Raising a lower bound with T1 and T2 operators, a few at a time: 4 electrons in 4 orbitals of triplet meta-xylylene with its C5–C6–C7–H14 dihedral at 0°

Triplet meta-xylylene (C₈H₈, SMILES [CH2]c1cccc([CH2])c1, with its heavy atoms numbered from the left), turned about its C6–C7 bond so that the dihedral C5–C6–C7–H14 is 0° (from 180°). Bond lengths in Å: C5–C6 1.43; C6–C8 1.41. We keep 4 electrons in 4 localized ROHF/6-31G orbitals of the triplet, and freeze the other 52. Filled in the mean field: 1 = π(C5–C6–C8). Half filled: 2 = p(C7), 3 = p(C1). Empty: 4 = π*(C5–C6–C8).

Let a_p and b_p remove an up and a down electron from orbital p, and E_pq = a_p†a_q + b_p†b_q. Then H = Σ h_pq E_pq + ½ Σ (pq|rs) (E_pq E_rs − δ_qr E_ps) is defined by these rounded integrals, with h_pq = h_qp and (pq|rs) = (qp|rs) = (rs|pq). Any others are set to zero. That can drop small repulsion integrals, apart from their mean field, which we add to h. With that and the rounding, this H is only a model of the active space. Energies are in millihartree.
h11 = −1234, h22 = −976, h33 = −783, h44 = −818, h12 = −53, h13 = 18, h14 = 104, h23 = −17, h24 = 13, h34 = 7
(11|11) = 376, (11|22) = 291, (11|33) = 176, (11|44) = 395, (22|22) = 419, (22|33) = 141, (22|44) = 305, (33|33) = 419, (33|44) = 179, (44|44) = 437
(12|12) = 50, (13|13) = 13, (14|14) = 87, (23|23) = 7, (24|24) = 50, (34|34) = 12
(11|13) = −3, (11|14) = −74, (11|23) = 5, (11|24) = −4, (11|34) = −2, (22|12) = 78, (22|13) = 2, (22|14) = −11, (22|23) = 8, (22|24) = 78, (22|34) = 2, (33|12) = −25, (33|13) = −17, (33|14) = 10, (33|23) = 8, (33|24) = −24, (33|34) = −18, (44|13) = −3, (44|14) = −88, (44|23) = 5, (44|24) = −3, (44|34) = −3
(12|13) = 2, (12|14) = −10, (12|23) = 4, (12|24) = 46, (13|23) = −9, (13|24) = 2, (13|34) = 12, (14|24) = −8, (23|24) = 4, (23|34) = −9, (24|34) = 2

E₀ is the lowest energy of this finite-basis H for 4 electrons with total spin 1. ⟨H⟩ is linear in the moments γ_pq = ⟨E_pq⟩ and Γ(pq|rs) = ⟨E_pq E_rs⟩ − δ_qr γ_ps, the spin-free one- and two-electron reduced density matrices (RDMs). As H is real, we can take the state to be real, with γ_pq = γ_qp and Γ(pq|rs) = Γ(rs|pq) = Γ(qp|sr). Minimizing ⟨H⟩ over all values of the moments that meet a chosen set of necessary conditions is a semidefinite program, and gives a lower bound (the variational 2-RDM method, or bootstrap).

Our operators are the excitations E_pq, the triplet excitations M_pq = √6 b_p†a_q, the singlet pairs S_pq = b_q a_p + b_p a_q, the triplet pairs T_pq = √6 a_q a_p, the hole pairs S† and T†, and c_p = √2 a_p and c†. The square roots only clear fractions. Averaging a state over all directions of its spin leaves γ and Γ unchanged, so we always do so, for trial states too. Then γ and Γ determine the averages of our operators' products, through ⟨a_p†a_q⟩ = γ_pq/2, ⟨a_p†b_r†b_s a_q⟩ = [2Γ(pq|rs) + Γ(ps|rq)]/6 and ⟨a_p†a_r†a_s a_q⟩ = [Γ(pq|rs) − Γ(ps|rq)]/6, and the same with a and b exchanged.

The N-representability conditions that we impose are:
- Sum rules, two for the number of electrons and one for the total spin: Σ γ_pp = 4, Σ_r Γ(pq|rr) = 3γ_pq and Σ Γ(pq|qp) = −4.
- The square O†O has ⟨O†O⟩ ≥ 0 for every real combination O of the operators in a chosen basis, so that their moment matrix ⟨A†B⟩ is positive semidefinite. It has a block for each type of operator, and the constant 1 counts as type E. Complete blocks give the P (S, T), Q (S†, T†) and G (E, M) conditions.

For a cubic operator O, the three-body terms cancel in the anticommutator {O†, O} = O†O + OO†, which we take as its square. So ⟨{O†, O}⟩ ≥ 0 is one more condition on the same moments (Erdahl). Cubic operators in the basis get blocks of their own, with entries ⟨{A†, B}⟩. The blocks Ec and Ma hold the products E_pq c_r (spin 1/2) and M_pq a_r (spin 3/2), and if complete they give the T2 condition. Sc and Ta hold S_pq c_r (spin 1/2) and T_pq a_r (spin 3/2), and give T1. Not all are independent, as S_pq c_r + S_qr c_p + S_rp c_q = 0. As in the T2′ condition, block Ec can also take linear operators L′ and L″, through ⟨(O + L′)†(O + L′) + (O + L″)(O + L″)†⟩ ≥ 0. We still write this as ⟨{O†, O}⟩, counting L′ and L″ among O's terms and marking them, as in c1′ and c1″.

This H is small enough to diagonalize, so we do that first. To make a trial state, we take the main kets of the exact lowest state, and optimize and round their amplitudes. This trial state, which we don't normalize, gives an upper bound. In its kets, pq creates the singlet pair a_p†b_q† + a_q†b_p†, pp creates a_p†b_p†, and a lone p creates a_p†.
ψ = 500|11 2 3⟩ + 58|24 1 3⟩ − 52|44 2 3⟩ − 26|22 1 3⟩ + 19|14 2 3⟩ + 18|11 3 4⟩ − 16|13 2 4⟩ + 8|22 3 4⟩ − 5|44 1 3⟩
Its energy is U ≈ −2865.334, and its correlation energy, counted from its first ket, is 19.3. The orbitals hold 1.95, 1.00, 1.00 and 0.05 electrons. By the gap we mean U minus the lower bound, and by a gain or loss a rise or fall of the lower bound. We also use E₀ to judge our progress and decide when to stop.

We start with every linear and quadratic operator in the basis. The bound is then −2867.557.

At each step we look for single operators or small groups that would rule out the current minimizer, and shortlist them, mainly by cheap estimates that use ψ. We try each candidate by solving again, and keep the one that raises the bound most per operator. Those that we show or work through are picked afterwards: the winner, and a sample that favours large gains and violations. Choices are made before rounding, and ties or very near ties are broken arbitrarily. Gains, losses and computed bounds follow from the rounded gaps, so a very small gain or loss shows as zero. Moments, matrix entries, weights and other diagnostics are each rounded from unrounded values, so they can disagree in the last digits, or show as zero when small. Numbers are computed in floating point unless they are called proved. Proved bounds are rounded outwards, and the windows between them come from the printed numbers, as do percentages. By the minimizer we mean the optimal moments, taken near their analytic centre if they aren't unique.

The dual solution is a certificate: it writes ⟨H⟩ as the bound plus nonnegative terms, such as weighted squares. A term's slack is its value in ψ, so the slacks add up to the gap and show where the bound, or ψ, falls short. In a tight certificate, an operator's square can therefore have a large weight only if the operator nearly annihilates ψ. A certificate's split into squares isn't unique, so squares that we quote in different places can come from different splits. If a square averages to −v at the minimizer, forcing it up to zero should raise the bound by about kv²/2, where k is its stiffness. A new operator often gains more than that, since it allows other squares too. One extra solve gives the stiffness of every square: 1/k = gᵀ(∇²Φ)⁻¹g, where g is the gradient of that average with respect to the independent moments, and Φ = −μ Σ log det is the interior-point solver's barrier, summed over the blocks and scalar inequalities, at the central path's point with μ = gap/200.

Step 1. The gap is 2.223. We try 22 candidates, and show 8.
Slack in each block or other part of the certificate, leaving out any that rounds to zero: E 0.95, M 0.75, S 0.06, S† 0.46.
Terms with most slack, taking at most one from each block: the square of M14 − 0.12 M41 − 0.11 M22 + 0.06 M24 + … with weight 110 has 0.8; the square of E22 + 0.8 E24 + 0.72 E12 − 1.48 + … with weight 108 has 0.5; the square of S23† − 0.97 S13† − 0.15 S34† + 0.09 S33† + … with weight 17 has 0.28.
(a) The minimizer has Γ(14|41) = −0.011 (−0.026 in ψ; coefficient 87 in ⟨H⟩, counting every term with this moment) and Γ(11|44) = 0.013 (0.027 in ψ). For A = M21a4,
⟨{A†, A}⟩ = 3γ22 − 2Γ(11|22) + Γ(11|44) − Γ(12|21) − Γ(14|41) − 2Γ(22|44) − Γ(24|42) = −0.009
So O = A has ⟨{O†, O}⟩ = −0.0090, against 0.016 in ψ.
Adding M21a4 would give the enlarged matrix the lowest eigenvalue −0.0090, whose eigenvector's square has stiffness 1200, which suggests a gain of 0.049. It gains 0.049.
(b) The minimizer has γ44 = 0.052 (0.047 in ψ) and Γ(14|41) = −0.011 (−0.026 in ψ; coefficient 87 in ⟨H⟩). For A = T12a4,
⟨{A†, A}⟩ = 6 − 3γ11 − 3γ22 − 3γ44 + Γ(11|22) + Γ(11|44) − Γ(12|21) − Γ(14|41) + Γ(22|44) − Γ(24|42) = −0.029
So O = A has ⟨{O†, O}⟩ = −0.029, against 0.0039 in ψ.
Adding T12a4 would give eigenvalue −0.029 and stiffness 1900, so we expect 0.80. It gains 0.567.
(c) The minimizer has Γ(34|43) = −0.041 (−0.025 in ψ; coefficient 12 in ⟨H⟩) and Γ(11|44) = 0.013 (0.027 in ψ). For A = E34c1 and B = E34c4,
⟨{A†, A}⟩ = 2γ33 − Γ(11|33) + Γ(11|44) + 2Γ(34|43) = −0.015
⟨{A†, B}⟩ = −Γ(13|34) − Γ(14|33) + Γ(14|44) = 0.11, ⟨{B†, B}⟩ = γ33 − Γ(33|44) + Γ(44|44) = 0.99
So O = A − 0.1B has ⟨{O†, O}⟩ = −0.027, against 0.012 in ψ.
Adding E34c1 and E34c4 would give eigenvalue −0.026 and stiffness 1700, so we expect 0.57. They gain 0.329, and separately they gain 0.104 and 0.000.
Gains from other candidates: E31c1, E31c4 and E34c1 → 0.610; E34c1 → 0.104; S13c4 → 0.186; S13c4, S34c1 and S44c3 → 0.612; S34c1 and S44c3 → 0.330.
We keep T12a4, which takes three electrons from π(C5–C6–C8), p(C7) and π*(C5–C6–C8).

Step 2. The gap is 1.656. We try 22 candidates, and show 8.
Slack by part: E 0.74, M 0.52, S 0.07, S† 0.22, Ta 0.11.
The minimizer has Γ(24|42) = −0.006 (0.001 in ψ; coefficient 50 in ⟨H⟩) and Γ(14|41) = −0.019 (−0.026 in ψ; coefficient 87 in ⟨H⟩). For A = E21c4, B = E24c1, C = E21c1 and D = E24c4,
⟨{A†, A}⟩ = 2γ22 + Γ(11|44) + 2Γ(12|21) − Γ(22|44) = 0.058
⟨{A†, B}⟩ = −γ22 − Γ(12|21) + Γ(14|41) − Γ(24|42) = −0.056, ⟨{B†, B}⟩ = 2γ22 − Γ(11|22) + Γ(11|44) + 2Γ(24|42) = 0.064
⟨{A†, C}⟩ = Γ(11|14) − Γ(12|24) − Γ(14|22) = 0.197, ⟨{B†, C}⟩ = Γ(11|14) + Γ(12|24) = −0.204, ⟨{C†, C}⟩ = γ22 + Γ(11|11) − Γ(11|22) = 0.98
⟨{A†, D}⟩ = Γ(12|24) + Γ(14|44) = −0.196, ⟨{B†, D}⟩ = −Γ(12|24) − Γ(14|22) + Γ(14|44) = 0.206, ⟨{C†, D}⟩ = Γ(14|14) = −0.24, ⟨{D†, D}⟩ = γ22 − Γ(22|44) + Γ(44|44) = 0.98
So O = A − B − 0.3C + 0.3D has ⟨{O†, O}⟩ = −0.028, against 0.030 in ψ.
Adding E21c1, E21c4, E24c1 and E24c4 would give eigenvalue −0.014 and stiffness 780, so we expect 0.076. They gain 0.076.
Other candidates:
add | lowest eigenvector of the enlarged matrix | eigenvalue −v | eigenvector's square in ψ | k | kv²/2 | gain
E31c1, E31c4, E34c1, E34c4 | 0.7 E31c4 − 0.7 E34c1 − 0.1 E31c1 + 0.1 E34c4 | −0.033 | 0.0016 | 600 | 0.33 | 0.277
E31c1, E31c4, E34c4 | E31c4 − 0.1 E31c1 + 0.1 E34c4 | −0.017 | 0.0013 | 850 | 0.12 | 0.073
S11c2, S12c4, S24c1, S44c2 | 0.7 S12c4 − 0.7 S24c1 + 0.1 S11c2 − 0.1 S44c2 | −0.031 | 0.0003 | 1200 | 0.58 | 0.495
S11c2, S12c4, S44c2 | S12c4 + 0.08 S11c2 − 0.08 S44c2 | −0.016 | 0.0001 | 3700 | 0.47 | 0.281
S11c2, S24c1, S44c2 | S24c1 + 0.08 S44c2 − 0.08 S11c2 | −0.015 | 0.0001 | 3500 | 0.39 | 0.249
S11c3, S13c4, S34c1, S44c3 | 0.7 S13c4 − 0.7 S34c1 + 0.07 S11c3 − 0.07 S44c3 | −0.034 | 0.0018 | 570 | 0.33 | 0.282
S33c1 | S33c1 | −0.0035 | 0 | 750 | 0.005 | 0.006
We keep S11c2, S12c4, S24c1 and S44c2. To see why S24c1 and S11c2 go together, note that S24c1|24 1 3⟩ = S11c2|11 2 3⟩ and S24c1|14 2 3⟩ = −0.5 S11c2|11 2 3⟩. In ψ, |24 1 3⟩, |14 2 3⟩ and |11 2 3⟩ have amplitudes 58, 19 and 500, so they cancel in S24c1 − 0.097 S11c2. Its square averages to 0.029 in ψ, against 0.072 for S24c1 alone. The new certificate has S11c2 in the square of S24c1 − 0.85 S12c4 + 0.16 S44c2 − 0.16 S11c2, with weight 16, and its cross terms with S11c2 supply 19 of the coefficient 92 of Γ(12|24) in ⟨H⟩.

Step 3. The gap is 1.161. We try 28 candidates, and show 8.
The minimizer has Γ(11|24) = −0.091 (−0.081 in ψ; coefficient −8 in ⟨H⟩) and Γ(22|24) = −0.0140 (−0.0113 in ψ; coefficient 156 in ⟨H⟩). For A = S22c1, B = S24c1 and C = S44c2,
⟨{A†, A}⟩ = 8 − 4γ11 − 8γ22 + 4Γ(11|22) + 4Γ(22|22) = 0.018
⟨{A†, B}⟩ = −4γ24 + 2Γ(11|24) + 4Γ(22|24) = −0.0287, ⟨{B†, B}⟩ = 4 − 2γ11 − 2γ22 − 2γ44 + Γ(11|22) + Γ(11|44) + 2Γ(22|44) + 2Γ(24|42) = 0.074
⟨{A†, C}⟩ = −4Γ(14|24) = 0.005, ⟨{B†, C}⟩ = 2γ14 + 2Γ(12|24) − 2Γ(14|44) = −0.418, ⟨{C†, C}⟩ = 8 − 4γ22 − 8γ44 + 4Γ(22|44) + 4Γ(44|44) = 3.88
So O = A + 0.8B + 0.1C has ⟨{O†, O}⟩ = −0.0076, against 0.0015 in ψ.
Adding S22c1 would give eigenvalue −0.0093 and stiffness 1700, so we expect 0.074. It gains 0.124.
Other candidates:
add | eigenvector | −v | in ψ | k | kv²/2 | gain
E31c1, E31c4, E34c4 | E31c4 + 0.1 E34c4 − 0.1 E31c1 | −0.015 | 0.0017 | 1500 | 0.17 | 0.073
E31c1, E34c1, E34c4 | E34c1 + 0.1 E31c1 − 0.1 E34c4 | −0.013 | 0.0029 | 1200 | 0.10 | 0.052
S11c4 | 0.7 S11c4 − 0.5 S12c4 + 0.5 S24c1 + 0.1 S44c2 + … | −0.0084 | 0.00009 | 3900 | 0.14 | 0.103
S22c4 | 0.7 S22c4 + 0.6 S12c4 − 0.5 S24c1 + 0.1 S11c2 + … | −0.011 | 0.0001 | 1600 | 0.10 | 0.150
S23c4 | 0.8 S12c4 + 0.4 S23c4 − 0.4 S24c1 − 0.1 S44c2 + … | −0.0068 | 0.0030 | 890 | 0.021 | 0.032
S33c1 | 0.7 S24c1 − 0.6 S33c1 − 0.4 S12c4 − 0.09 S11c2 + … | −0.0027 | <0.00001 | 2100 | 0.008 | 0.020
S33c4 | 0.7 S12c4 − 0.5 S33c4 − 0.4 S24c1 − 0.1 S44c2 + … | −0.0026 | <0.00001 | 2600 | 0.009 | 0.020
We keep S22c4, which takes three electrons from p(C7) and π*(C5–C6–C8). The new certificate has S22c4 in the square of S12c4 + 0.34 S22c4 − 0.15 S24c1 + 0.1 S11c2 + …, with weight 38, and its cross terms with S22c4 supply 110 of the coefficient 156 of Γ(12|22) in ⟨H⟩.

Step 4. The gap is 1.011. We try 27 candidates, and show 9.
Terms with most slack: the square of M14 − 0.11 M22 − 0.1 M41 + 0.09 M24 + … with weight 100 has 0.29; the square of E22 + 0.74 E13 + 0.72 E11 − 2.45 + … with weight 26 has 0.19; the square of S34 − 0.65 S23 − 0.39 S24 + 0.18 S13 + … with weight 12 has 0.16.
The minimizer has γ44 = 0.051 (0.047 in ψ) and Γ(12|41) = 0.049 (0.044 in ψ; coefficient −20 in ⟨H⟩). For A = S44c1, B = S12c4 and C = S11c2,
⟨{A†, A}⟩ = 8 − 4γ11 − 8γ44 + 4Γ(11|44) + 4Γ(44|44) = 0.0135
⟨{A†, B}⟩ = 2γ24 − 2Γ(11|24) − 2Γ(12|41) − 2Γ(24|44) = −0.0212, ⟨{B†, B}⟩ = 4 − 2γ11 − 2γ22 − 2γ44 + 2Γ(11|22) + Γ(11|44) + 2Γ(12|21) + Γ(22|44) = 0.069
⟨{A†, C}⟩ = −4Γ(14|24) = −0.016, ⟨{B†, C}⟩ = 2γ14 − 2Γ(11|14) + 2Γ(12|24) = −0.406, ⟨{C†, C}⟩ = 8 − 8γ11 − 4γ22 + 4Γ(11|11) + 4Γ(11|22) = 3.88
So O = A + 0.7B + 0.08C has ⟨{O†, O}⟩ = −0.0056, against 0.00018 in ψ.
Adding S44c1 would give eigenvalue −0.0059 and stiffness 4900, so we expect 0.085. It gains 0.087.
Other candidates:
add | eigenvector | −v | in ψ | k | kv²/2 | gain
E23c3, E43c3 | 0.8 E43c3 + 0.6 E23c3 | −0.00089 | 0 | 32000 | 0.013 | 0.019
E31c1, E31c4, E34c4 | E31c4 − 0.1 E31c1 + 0.1 E34c4 | −0.013 | 0.0016 | 1300 | 0.11 | 0.054
S11c3, S13c4, S44c3 | S13c4 + 0.2 S12c4 − 0.1 S24c1 − 0.05 S44c3 + … | −0.014 | 0.0016 | 1300 | 0.13 | 0.065
S11c4 | 0.8 S11c4 − 0.5 S12c4 + 0.1 S24c1 + 0.07 S44c2 + … | −0.0021 | 0.00005 | 2900 | 0.006 | 0.016
S22c1 | 0.6 S22c1 + 0.6 S24c1 − 0.5 S12c4 + 0.1 S44c2 + … | −0.012 | <0.0001 | 3200 | 0.23 | 0.227
S23c1 | 0.8 S24c1 − 0.4 S12c4 + 0.4 S23c1 − 0.1 S11c2 + … | −0.0036 | 0.0020 | 1900 | 0.012 | 0.022
S23c4 | 0.8 S12c4 − 0.4 S24c1 + 0.4 S23c4 + 0.1 S11c2 + … | −0.0054 | 0.0027 | 1100 | 0.016 | 0.029
S33c2 | 0.8 S33c2 − 0.4 S24c1 + 0.4 S12c4 + 0.2 S22c4 + … | −0.00077 | 0.000001 | 18000 | 0.005 | 0.017
We keep S22c1, which takes three electrons from π(C5–C6–C8) and p(C7).

Step 5. The gap is 0.784. We try 25 candidates, and show 9.
The minimizer has γ44 = 0.0502 (0.0469 in ψ) and Γ(12|24) = −0.207 (−0.199 in ψ; coefficient 92 in ⟨H⟩). For A = S12c4, B = S23c4, C = S11c2 and D = S44c2,
⟨{A†, A}⟩ = 4 − 2γ11 − 2γ22 − 2γ44 + 2Γ(11|22) + Γ(11|44) + 2Γ(12|21) + Γ(22|44) = 0.07117
⟨{A†, B}⟩ = −2γ13 + 2Γ(12|23) + 2Γ(13|22) + Γ(13|44) = −0.0044, ⟨{B†, B}⟩ = 4 − 2γ22 − 2γ33 − 2γ44 + 2Γ(22|33) + Γ(22|44) + 2Γ(23|32) + Γ(33|44) = 0.025
⟨{A†, C}⟩ = 2γ14 − 2Γ(11|14) + 2Γ(12|24) = −0.4106, ⟨{B†, C}⟩ = −2Γ(13|14) = 0.000, ⟨{C†, C}⟩ = 8 − 8γ11 − 4γ22 + 4Γ(11|11) + 4Γ(11|22) = 3.886
⟨{A†, D}⟩ = 2γ14 − 2Γ(12|24) − 2Γ(14|22) − 2Γ(14|44) = 0.4101, ⟨{B†, D}⟩ = 2γ34 − 2Γ(22|34) − 2Γ(23|42) − 2Γ(34|44) = 0.010, ⟨{C†, D}⟩ = 4Γ(14|14) = −0.848, ⟨{D†, D}⟩ = 8 − 4γ22 − 8γ44 + 4Γ(22|44) + 4Γ(44|44) = 3.884
So O = A + 0.2B + 0.09C − 0.09D has ⟨{O†, O}⟩ = −0.0010, against 0.00091 in ψ.
Adding S23c4 would give eigenvalue −0.0013 and stiffness 2100, so we expect 0.002. It gains 0.007.
Other candidates:
add | eigenvector | −v | in ψ | k | kv²/2 | gain
E31c1, E31c4, E32c1, E34c1, E34c4 | 0.7 E34c1 − 0.6 E31c4 − 0.3 E32c1 + 0.1 E31c1 + … | −0.027 | 0.0013 | 920 | 0.34 | 0.207
S11c3, S13c4, S23c1, S34c1, S44c3 | 0.7 S34c1 − 0.6 S13c4 − 0.3 S23c1 − 0.08 S11c3 + … | −0.028 | 0.0015 | 880 | 0.34 | 0.249
S11c3, S13c4, S34c1, S44c3 | 0.7 S13c4 − 0.6 S34c1 + 0.1 S12c4 − 0.1 S24c1 + … | −0.023 | 0.0018 | 640 | 0.17 | 0.145
S13c4, S23c4, S44c3 | 0.9 S13c4 − 0.4 S23c4 − 0.06 S44c3 − 0.06 S24c1 + … | −0.011 | 0.0072 | 3100 | 0.19 | 0.109
S23c1 | 0.8 S24c1 − 0.4 S12c4 + 0.3 S23c1 − 0.1 S11c2 + … | −0.0032 | 0.0017 | 1400 | 0.007 | 0.018
S33c1 | 0.8 S33c1 − 0.6 S24c1 + 0.3 S12c4 + 0.08 S11c2 + … | −0.0016 | 0.00004 | 2300 | 0.003 | 0.007
S33c2 | 0.7 S33c2 + 0.6 S22c1 + 0.4 S22c4 + 0.06 S24c1 + … | −0.0015 | <0.00001 | 5200 | 0.006 | 0.008
S33c4 | 0.7 S12c4 − 0.6 S33c4 − 0.4 S24c1 − 0.1 S22c4 + … | −0.0014 | 0.00006 | 3600 | 0.004 | 0.009
We keep S11c3, S13c4, S23c1, S34c1 and S44c3.

Step 6. The gap is 0.535. We try 23 candidates, and show 9.
Slack by part: E 0.09, M 0.27, S 0.02, S† 0.10, Sc 0.03, Ta 0.03.
Terms with most slack: the square of M14 − 0.11 M22 − 0.1 M41 + 0.08 M24 + … with weight 121 has 0.27; the square of S23† − 0.97 S14† − 0.48 S13† + 0.38 S12† + … with weight 8.8 has 0.09; the square of E22 + 0.81 E11 + 0.81 E44 − 2.62 + … with weight 53 has 0.09.
(a) The minimizer has Γ(13|32) = −0.001 (−0.006 in ψ; coefficient −18 in ⟨H⟩) and γ12 = 0.0621 (0.0603 in ψ; coefficient −106 in ⟨H⟩). For A = S23c1, B = S22c3 and C = S11c3,
⟨{A†, A}⟩ = 4 − 2γ11 − 2γ22 − 2γ33 + Γ(11|22) + Γ(11|33) + 2Γ(22|33) + 2Γ(23|32) = 0.0086
⟨{A†, B}⟩ = 2γ12 − 2Γ(12|22) + 2Γ(13|32) = 0.0152, ⟨{B†, B}⟩ = 8 − 8γ22 − 4γ33 + 4Γ(22|22) + 4Γ(22|33) = 0.018
⟨{A†, C}⟩ = 2γ12 − 2Γ(11|12) − 2Γ(12|33) − 2Γ(13|32) = −0.11, ⟨{B†, C}⟩ = 4Γ(12|12) = 0.00, ⟨{C†, C}⟩ = 8 − 8γ11 − 4γ33 + 4Γ(11|11) + 4Γ(11|33) = 3.89
So O = A − 0.7B + 0.03C has ⟨{O†, O}⟩ = −0.0070, against 0.017 in ψ.
Adding S22c3 would give eigenvalue −0.0085 and stiffness 1400, so we expect 0.051. It gains 0.070.
(b) For A = S23c1, B = S34c2 and C = S11c3,
⟨{A†, A}⟩ = 4 − 2γ11 − 2γ22 − 2γ33 + Γ(11|22) + Γ(11|33) + 2Γ(22|33) + 2Γ(23|32) = 0.0086
⟨{A†, B}⟩ = γ14 + Γ(12|24) − Γ(13|34) − Γ(14|33) = −0.096, ⟨{B†, B}⟩ = 4 − 2γ22 − 2γ33 − 2γ44 + Γ(22|33) + Γ(22|44) + 2Γ(33|44) + 2Γ(34|43) = 0.99
⟨{A†, C}⟩ = 2γ12 − 2Γ(11|12) − 2Γ(12|33) − 2Γ(13|32) = −0.115, ⟨{B†, C}⟩ = −2Γ(12|14) = −0.02, ⟨{C†, C}⟩ = 8 − 8γ11 − 4γ33 + 4Γ(11|11) + 4Γ(11|33) = 3.89
So O = A + 0.1B + 0.03C has ⟨{O†, O}⟩ = −0.0042, against 0.0057 in ψ.
Adding S34c2 would give eigenvalue −0.0059 and stiffness 4000, so we expect 0.070. It gains 0.140.
Gains from other candidates: E31c4, E32c4 and E34c4 → 0.038; E32c1 and E32c2 → 0.008; S11c4 → 0.009; S13c2 and S22c3 → 0.107; S23c4 → 0.088; S24c3 → 0.098; S33c2 → 0.017.
We keep S34c2, which takes three electrons from p(C7), p(C1) and π*(C5–C6–C8). The new certificate has S34c2 in the square of S23c1 + 0.62 S13c4 + 0.59 S34c1 + 0.14 S34c2 + …, with weight 36, and its cross terms with S34c2 supply −6.3 of the coefficient −18 of Γ(13|32) in ⟨H⟩.

Step 7. The gap is 0.395. We try 23 candidates, and show 7.
Slack by part: E 0.026, S 0.017, S† 0.026, Sc 0.300, Ta 0.026.
add | eigenvector | −v | in ψ | k | kv²/2 | gain
E31c4, E32c4, E34c4 | 0.8 E31c4 − 0.6 E32c4 + 0.1 E34c4 | −0.0062 | 0.0073 | 710 | 0.014 | 0.010
S12c3 | 0.9 S13c4 + 0.3 S23c1 − 0.1 S12c4 − 0.04 S12c3 + … | −0.0013 | 0.0011 | 77000 | 0.065 | 0.071
S13c2 | 0.9 S13c4 + 0.4 S23c1 − 0.1 S12c4 + 0.04 S13c2 + … | −0.0013 | 0.0010 | 79000 | 0.067 | 0.071
S23c4 | 0.7 S13c4 − 0.6 S23c4 − 0.3 S12c4 − 0.3 S34c1 + … | −0.012 | 0.0035 | 890 | 0.064 | 0.087
S24c3 | 0.7 S13c4 + 0.4 S34c2 + 0.4 S24c3 − 0.3 S34c1 + … | −0.0092 | 0.0020 | 1600 | 0.068 | 0.087
S33c1 | 0.7 S33c1 − 0.5 S34c1 + 0.4 S13c4 − 0.1 S24c1 + … | −0.0030 | 0.00047 | 1800 | 0.008 | 0.009
S33c4 | 0.7 S33c4 − 0.5 S13c4 − 0.4 S23c1 − 0.3 S12c4 + … | −0.0013 | 0.0014 | 4100 | 0.003 | 0.009
We keep S23c4, which takes three electrons from p(C7), p(C1) and π*(C5–C6–C8).

Step 8. The gap is 0.308. We try 15 candidates, and show 6.
Terms with most slack: the square of S23c1 + 0.64 S13c4 − 0.27 S23c4 + 0.11 S34c2 + … with weight 36 has 0.20.
add | eigenvector | −v | in ψ | k | kv²/2 | gain
S12c3 | 0.7 S13c4 + 0.6 S23c4 − 0.3 S23c1 − 0.09 S12c3 + … | −0.0036 | 0.0016 | 8700 | 0.056 | 0.061
S13c2 | 0.7 S13c4 + 0.7 S23c4 − 0.3 S23c1 + 0.09 S13c2 + … | −0.0038 | 0.0019 | 8300 | 0.060 | 0.061
S22c3 | 0.5 S22c3 − 0.4 S12c4 + 0.4 S24c1 − 0.4 S23c4 + … | −0.0074 | 0.0018 | 540 | 0.015 | 0.062
S33c1 | 0.7 S33c1 − 0.5 S34c1 + 0.4 S13c4 + 0.2 S23c1 + … | −0.0023 | 0.00076 | 2700 | 0.007 | 0.009
S33c2 | 0.7 S33c2 − 0.5 S34c1 + 0.5 S13c4 + 0.05 S22c4 + … | −0.0083 | 0.00035 | 240 | 0.008 | 0.007
S33c4 | 0.7 S33c4 − 0.5 S13c4 + 0.4 S34c1 − 0.2 S12c4 + … | −0.0015 | 0.00067 | 2700 | 0.003 | 0.004
We keep S22c3, which takes three electrons from p(C7) and p(C1).

Step 9. The gap is 0.246. We try 11 candidates, and show 5.
Slack by part: E 0.014, S 0.008, S† 0.005, Sc 0.219.
add | eigenvector | −v | in ψ | k | kv²/2 | gain
E13c1, E22c3, E23c2, E43c4, c3′ | 0.6 E23c2 + 0.6 c3′ + 0.3 E43c4 + 0.3 E22c3 + … | −0.0026 | 0.0013 | 71000 | 0.24 | 0.125
E13c3, E23c3 | 0.7 E23c3 − 0.7 E13c3 | −0.00020 | 0 | 190000 | 0.004 | 0.004
S11c4 | 0.7 S11c4 − 0.4 S12c4 − 0.4 S34c1 + 0.3 S13c4 + … | −0.0016 | 0.00027 | 6500 | 0.008 | 0.011
S33c1 | 0.7 S33c1 + 0.4 S13c4 − 0.4 S34c1 − 0.3 S24c1 + … | −0.0018 | 0.00062 | 4800 | 0.008 | 0.010
S33c1, S33c2, S33c4, S44c1 | 0.5 S33c1 − 0.4 S34c1 + 0.4 S13c4 − 0.4 S33c4 + … | −0.0029 | 0.00040 | 2900 | 0.012 | 0.019
We keep E13c1, E22c3, E23c2, E43c4 and c3′.

With 20 operators added, the bound is −2865.455 and the gap is 0.121. We stop here, because little is left to gain in this way.

To judge what completing one block would gain, we can add up kv²/2 over the negative eigenvectors that it would have at the last minimizer:
block | lowest eigenvalue | Σ kv²/2 | gain
Ec | −0.0025 | 0.071 | 0.103
Ma | 0.0034 | 0 | 0.000
Sc | −0.0031 | 0.016 | 0.013
Ta | 0.0033 | 0 | 0.000
Completing every cubic block would leave a gap of 0.017.

To see which of the first 8 choices still matter, we take each out of the final basis in turn:
operators | gain when added | loss if removed now
T12a4 | 0.567 | 0.000
S11c2, S12c4, S24c1, S44c2 | 0.495 | 0.999
S22c4 | 0.150 | 0.178
S22c1 | 0.227 | 0.151
S11c3, S13c4, S23c1, S34c1, S44c3 | 0.249 | 0.629
S34c2 | 0.140 | 0.021
S23c4 | 0.087 | 0.037
S22c3 | 0.062 | 0.015

Call an orbital full if it holds over 1.5 electrons in ψ, empty if under 0.5, and otherwise half-full. This is what the bound loses when a whole class of operators is taken out of the basis, leaving aside the constant and any linear operators:
block | takes electrons from | puts them into | operators | loss
Ec | full, half-full | full | 1 | 0.125
Ec | half-full, half-full | half-full | 2 | 0.125
Ec | empty, half-full | empty | 1 | 0.125
Sc | full, full, half-full | – | 2 | 1.064
Sc | empty, full, half-full | – | 4 | 1.481
Sc | full, half-full, half-full | – | 2 | 0.167
Sc | half-full, half-full, half-full | – | 1 | 0.015
Sc | empty, half-full, half-full | – | 3 | 0.271
Sc | empty, empty, half-full | – | 2 | 1.095
Ta | empty, full, half-full | – | 1 | 0.000

The sum-of-squares certificate for the conditions that we chose, rounded to rational numbers and verified in exact arithmetic, proves E₀ ≥ −2865.455. These are some of its main squares:
weight | operator | slack
173 | E14 − 0.43 E44 − 0.42 E11 + 0.63 + … | 0.003
65 | S12c4 − 0.2 S22c1 + 0.18 S22c4 − 0.14 S34c1 + … | 0.005
64 | S24c1 − 0.24 S22c4 + 0.19 S22c1 − 0.1 S34c1 + … | 0.004
32 | S13c4 − 0.26 S22c3 − 0.09 S22c4 − 0.09 S22c1 + … | 0.010
29 | S34c1 − 0.28 S22c4 − 0.17 S22c3 + 0.14 S23c4 + … | 0.009
21 | E23c2 + 0.99 c3′ + 0.51 E43c4 + 0.5 E22c3 + … | 0.069
The sum E11 + E44 counts the electrons in π(C5–C6–C8) and π*(C5–C6–C8) together, and that number fluctuates much less than its parts: its variance is 0.0042 in ψ, against 0.066 for E44 alone.
Since S13c4 takes an electron from the nearly empty π*(C5–C6–C8), and its adjoint puts an electron into the nearly full π(C5–C6–C8), both nearly annihilate ψ, and its square averages to only 0.021 there.
Since S34c1 takes an electron from the nearly empty π*(C5–C6–C8), and its adjoint puts an electron into the nearly full π(C5–C6–C8), both nearly annihilate ψ, and its square averages to only 0.026 there.

With the trial state, we have proved −2865.455 ≤ E₀ ≤ −2865.333, a window of 0.122, or 0.63% of ψ's correlation energy. Our earlier diagonalization gave E₀ ≈ −2865.348, so the lower bound is off by 0.107 and the upper by 0.015.